Lehmann's bounds on two ¹A′ levels of LiH₂³⁺ (isosceles triangle with apex angle 150°, R = 1.25 bohr)

Two electrons move in the continuum around fixed nuclei: Li and H(2) are each a distance R from H(1), at an angle of 150°, where R = 1.25. In atomic units Ĥ = h₁ + h₂ + 1/r₁₂, with h = −∇²/2 − 3/r_Li − 1/r_H(1) − 1/r_H(2). Energies omit the nuclear repulsion, 1/1.25 + 3/1.25 + 3/2.415 ≈ 4.442. The point group is Cs, with Li at (0.73, 0, 0), H(1) at (−0.50, −0.21, 0) and H(2) at (−1.68, 0.21, 0). In the sector ¹A′ (totally symmetric), the levels are E₀ ≤ E₁ ≤ …, with each multiplet counted once. Enclose the lowest few together.

Energy bounds are rounded outwards (lower ones and ρ down, upper ones up), and certified gaps are rounded up. The height above E₀ and its percentage come from the printed bounds.

The states of h below −0.63 are counted by the eigenvalues above 1 of its Birman–Schwinger kernel. Expanding that in 1950 Sturmians, with a bound on the rest, shows that eigenvalue number 30 is at most 0.969, so there are only 29: 19×a′ + 10×a″. Gaussian orbitals |i⟩ approximate those, and 6×a′ + 2×a″ more allow for correlation. Bounds on their residuals prove h ≥ Σ eᵢ|i⟩⟨i| − 0.63(1 − P), where P projects on all 37. These are the main ones used below, with their radius about the centre of charge, their mean inverse distance from each kind of centre (which shows where they sit) and their e:

orbital | √⟨r²⟩ | ⟨1/r_Li⟩ | ⟨1/r_H(1)⟩ | ⟨1/r_H(2)⟩ | e
1a′ | 0.893 | 2.97 | 0.84 | 0.42 | −5.740
2a′ | 1.24 | 0.84 | 1.44 | 0.88 | −3.032
3a′ | 1.60 | 0.81 | 0.72 | 0.50 | −2.170
4a′ | 2.1 | 0.74 | 0.61 | 0.57 | −1.909
5a′ | 2.1 | 0.72 | 0.61 | 0.83 | −1.802
6a′ | 2.3 | 0.52 | 0.57 | 0.52 | −1.387
7a′ | 2.8 | 0.46 | 0.56 | 0.42 | −1.322

Without repulsion a configuration has its bare energy, the sum of its e. A state with an electron outside P is only known to lie above −5.740 − 0.63 = −6.370, a ceiling on every bound from these orbitals. Bazley's projection restores part of the repulsion: by Cauchy–Schwarz, 1/r₁₂ is at least the operator that is (Q r₁₂ Q)⁻¹ on a set Q of configurations and 0 elsewhere, so that replacement lowers every level.

Alone in Q, a configuration is lifted by 1/⟨r₁₂⟩, which is less than its true ⟨1/r₁₂⟩, while the others stay at their bare energies. The lowest few are:

sector | configuration | bare | ⟨r₁₂⟩ | bare + 1/⟨r₁₂⟩ | ⟨1/r₁₂⟩
¹A′ | (1a′)² | −5.740 − 5.740 = −11.480 | 0.7371 | −10.12 | 1.86
¹A′ | 1a′ 2a′ | −5.740 − 3.032 = −8.772 | 1.579 | −8.14 | 0.857
¹A′ | 1a′ 3a′ | −5.740 − 2.170 = −7.910 | 1.557 | −7.27 | 0.845
¹A′ | 1a′ 4a′ | −5.740 − 1.909 = −7.649 | 1.879 | −7.12 | 0.759
¹A′ | 1a′ 5a′ | −5.740 − 1.802 = −7.542 | 2.168 | −7.08 | 0.671
¹A′ | 1a′ 6a′ | −5.740 − 1.387 = −7.127 | 2.410 | −6.71 | 0.531
¹A′ | 1a′ 7a′ | −5.740 − 1.322 = −7.062 | 2.745 | −6.70 | 0.459

That projection supplies a ρ ≤ Eₙ. Take the lowest n Ritz functions ψ of K correlated Gaussians, with upper bounds λ and residuals r = (Ĥ − λ)ψ. If their matrix of (Ĥ − x)(Ĥ − ρ) has k negative eigenvalues, then at least k levels lie between x and ρ, so Eₙ₋ₖ > x. That is Lehmann's bound. Even with half its kinetic energy, h is certified to stay above −11. So with T the electrons' kinetic energy and any s > 0, Ĥ + c ≥ (T + s)/2 for c = 22 + s/2. Dividing the product by Ĥ + c gives a weighted bound, in which (ρ + c)μ takes the place of ‖r‖² when x is near λ, for a certified μ ≥ 2⟨r|(T + s)⁻¹|r⟩. For comparison, "one by one" estimates the gap from applying that to single functions from the top down, each taking as its ρ the better of the result for the level above and Bazley's bound on it.

¹A′ has 25·26/2 (a′⊗a′) + 12·13/2 (a″⊗a″) = 403 configurations. With Q made from the lowest orbitals:

orbitals | size of Q | E₀ ≥ | E₁ ≥ | E₂ ≥
1 | 1 | −10.124 | −8.772 | −7.910
2 | 3 | −10.102 | −8.112 | −7.910
3 | 6 | −10.100 | −8.110 | −7.649
4 | 7 | −10.097 | −8.110 | −7.649
6 | 16 | −10.063 | −8.080 | −7.266
9 | 31 | −10.059 | −8.075 | −7.260
13 | 55 | −10.058 | −8.074 | −7.245
29 | 245 | −10.046 | −8.068 | −7.238
33 | 319 | −9.995 | −8.051 | −7.233
37 | 403 | −9.915 | −8.028 | −7.208

Take n = 2, ρ = −7.208, s = 5 and c = 24.5. In brackets is each Ritz value's gap to its weighted lower bound, with both rounded outwards:

K | λ₀ | λ₁ | seconds
8 | −9.727 (1.310) | −7.884 (2.540) | 0.2
16 | −9.764 (0.171) | −7.961 (1.097) | 0.5
32 | −9.773 (0.045) | −7.986 (0.230) | 1
64 | −9.7756 (0.0050) | −7.990 (0.031) | 2.7
128 | −9.77589 (0.00051) | −7.9912 (0.0035) | 8.2
256 | −9.775915 (0.000072) | −7.99134 (0.00049) | 30

At K = 256, the certified gaps compare with the estimates from the matrix's diagonal alone:

level | ‖r‖²/(ρ − λ) | unweighted gap | μ(ρ + c)/(ρ − λ) | weighted gap | one by one
E₀ | 0.516/2.567915 ≈ 0.20 | 0.21 | 1.05×10⁻⁵·17.292/2.567915 ≈ 7.1×10⁻⁵ | 0.000072 | 9.7×10⁻⁵
E₁ | 0.440/0.78334 ≈ 0.56 | 0.57 | 2.20×10⁻⁵·17.292/0.78334 ≈ 0.00049 | 0.00049 | 0.00049

level | leading configurations (uncertified) | best enclosure | height above E₀
E₀ | (1a′)² 96% | [−9.775987, −9.775915] | —
E₁ | 1a′ 2a′ 91% | [−7.99183, −7.99134] | [1.784085, 1.784647] (±0.016%)